Replacing an exponential by a rational function for an exponential well in three dimensions

(a) A particle in three dimensions has H = −∇² + V with V = r − 20e^(−r) (ħ²/2m = 1). E₀ is its lowest energy. Enclose E₀ using only rational arithmetic for the lower bound.
(b) As in (a), with V = r − 80e^(−r).
(c) As in (a), with V = r − 150e^(−r).

Bounds are rounded outwards (lower ones down, upper ones up). Gaps and percentages come from the rounded numbers as printed.

(a) The ground state has no node, so work among radial states. Here ∇²ψ = ψ″ + 2ψ′/r, with weight r².

For real W(r), integrating ‖ψ′ + Wψ‖² by parts gives H = A†A + U, with A = d/dr + W and U = V + div W − W², where div W = W′ + 2W/r (it is enough to treat ψ that vanish near r = 0). As A†A ≥ 0, E₀ ≥ inf U, and a number lies under U if the difference can be written with no negative term. Cutting the series of e^r makes the well deeper, so V may be replaced by a rational function under it.

With V ≥ r − 20/(1 + r) and W = (10r + 1)/(3(r + 1)),
  div W − W² = −2(50r³ − 20r² − 46r − 3)/(9r(r + 1)²)
  r(r + 1)²(U + 241/30) = r⁴ − 97r³/90 + 68r²/45 − 157r/90 + 2/3 = (r − 2/3)²(r² + 23r/90 + 38/27) + r/54 + 10/243 ≥ 0
so E₀ ≥ −241/30 > −8.04.

With V ≥ r − 20/(1 + r + r²/2) and W = (16r + 1)/(4(r + 1)),
  div W − W² = −(256r³ − 96r² − 195r − 8)/(16r(r + 1)²)
  r(r + 1)²(r² + 2r + 2)(U + 13/2) = r⁶ − 11r⁵/2 + 7r⁴ + 59r³/16 − 17r²/8 − 13r/8 + 1 = (r − 1/2)²[(r − 11/4)²(r² + r + 3/16) + 17r/32 + 661/256] + 3r²/8 + 39r/64 ≥ 0
so E₀ ≥ −13/2 = −6.5.

Upper bound. With the true V, ψ = e^(−ar) has ⟨H⟩ = a² + 3/(2a) − 20(2a/(2a + 1))³, least near a = 1.87. For a = 2, E₀ ≤ 4 + 3/4 − 20(4/5)³ = −549/100 = −5.49.

So −6.50 ≤ E₀ ≤ −5.49, a gap of 28% of the kinetic energy (3.55). Numerically (uncertified) E₀ ≈ −5.872. On the same scale the lower bounds −8.04 and −6.50 miss it by 61% and 18%, and the upper by 11%.

(b) With V ≥ r − 80/(1 + r) and W = (7r + 1)/(r + 1),
  div W − W² = −(49r³ − 21r − 2)/(r(r + 1)²)
  r(r + 1)²(U + 143/3) = r⁴ + 2r³/3 + 49r²/3 − 34r/3 + 2 = r²(r + 1/3)² + (289/18)(r − 6/17)² + r²/6 ≥ 0
so E₀ ≥ −143/3 > −47.67.

With V ≥ r − 80/(1 + r + r²/2) and W = (86r + 1)/(4(r² + 2r + 2)),
  div W − W² = −(7052r³ − 1204r² − 2071r − 16)/(16r(r² + 2r + 2)²)
  r(r² + 2r + 2)²(U + 433/10) = r⁶ + 473r⁵/10 + 906r⁴/5 − 4927r³/20 + 2113r²/20 − 1389r/80 + 1 = (r − 5/12)²[r(r − 1/5)²(r + 728/15) + (288613/1200)(r − 1496/9685)² + 524/24375] + 41791r³/21600 + 23003r²/19200 ≥ 0
so E₀ ≥ −433/10 = −43.3.

Upper bound. With the true V, ψ = e^(−ar) has ⟨H⟩ = a² + 3/(2a) − 80(2a/(2a + 1))³, least near a = 3.26. For a = 3, E₀ ≤ 9 + 1/2 − 80(6/7)³ = −28043/686 < −40.87.

So −43.30 ≤ E₀ ≤ −40.87, a gap of 23% of the kinetic energy (10.6). Numerically (uncertified) E₀ ≈ −42.340. On the same scale the lower bounds −47.67 and −43.30 miss it by 50% and 9.1%, and the upper by 14%.

(c) With V ≥ r − 150/(1 + r) and W = 3(7r + 1)/(2(r + 1)),
  div W − W² = −3(147r³ + 14r² − 41r − 4)/(4r(r + 1)²)
  r(r + 1)²(U + 395/4) = r⁴ − 19r³/2 + 38r² − 41r/2 + 3 = (r² − 19r/4 + 11/8)² + (203/16)(r − 17/58)² + 9/464 ≥ 0
so E₀ ≥ −395/4 > −98.8.

With V ≥ r − 150/(1 + r + r²/2) and W = (322r + 5)/(10(r² + 2r + 2)),
  div W − W² = −(100464r³ − 9660r² − 19395r − 200)/(100r(r² + 2r + 2)²)
  r(r² + 2r + 2)²(U + 739/8) = r⁶ + 771r⁵/8 + 755r⁴/2 − 13941r³/25 + 1198r²/5 − 731r/20 + 2 = (r − 1/2)²[(326041/800)(r − 80/571)² + r⁴ + 779r³/8 + 49639r²/800] + 201r⁴/40 + 1453r³/800 ≥ 0
so E₀ ≥ −739/8 > −92.4.

Upper bound. With the true V, ψ = e^(−ar) has ⟨H⟩ = a² + 3/(2a) − 150(2a/(2a + 1))³, least near a = 4.16. For a = 4, E₀ ≤ 16 + 3/8 − 150(8/9)³ < −88.9.

So −92.4 ≤ E₀ ≤ −88.9, a gap of 20% of the kinetic energy (17.1). Numerically (uncertified) E₀ ≈ −91.30. On the same scale the lower bounds −98.8 and −92.4 miss it by 44% and 6.4%, and the upper by 14%.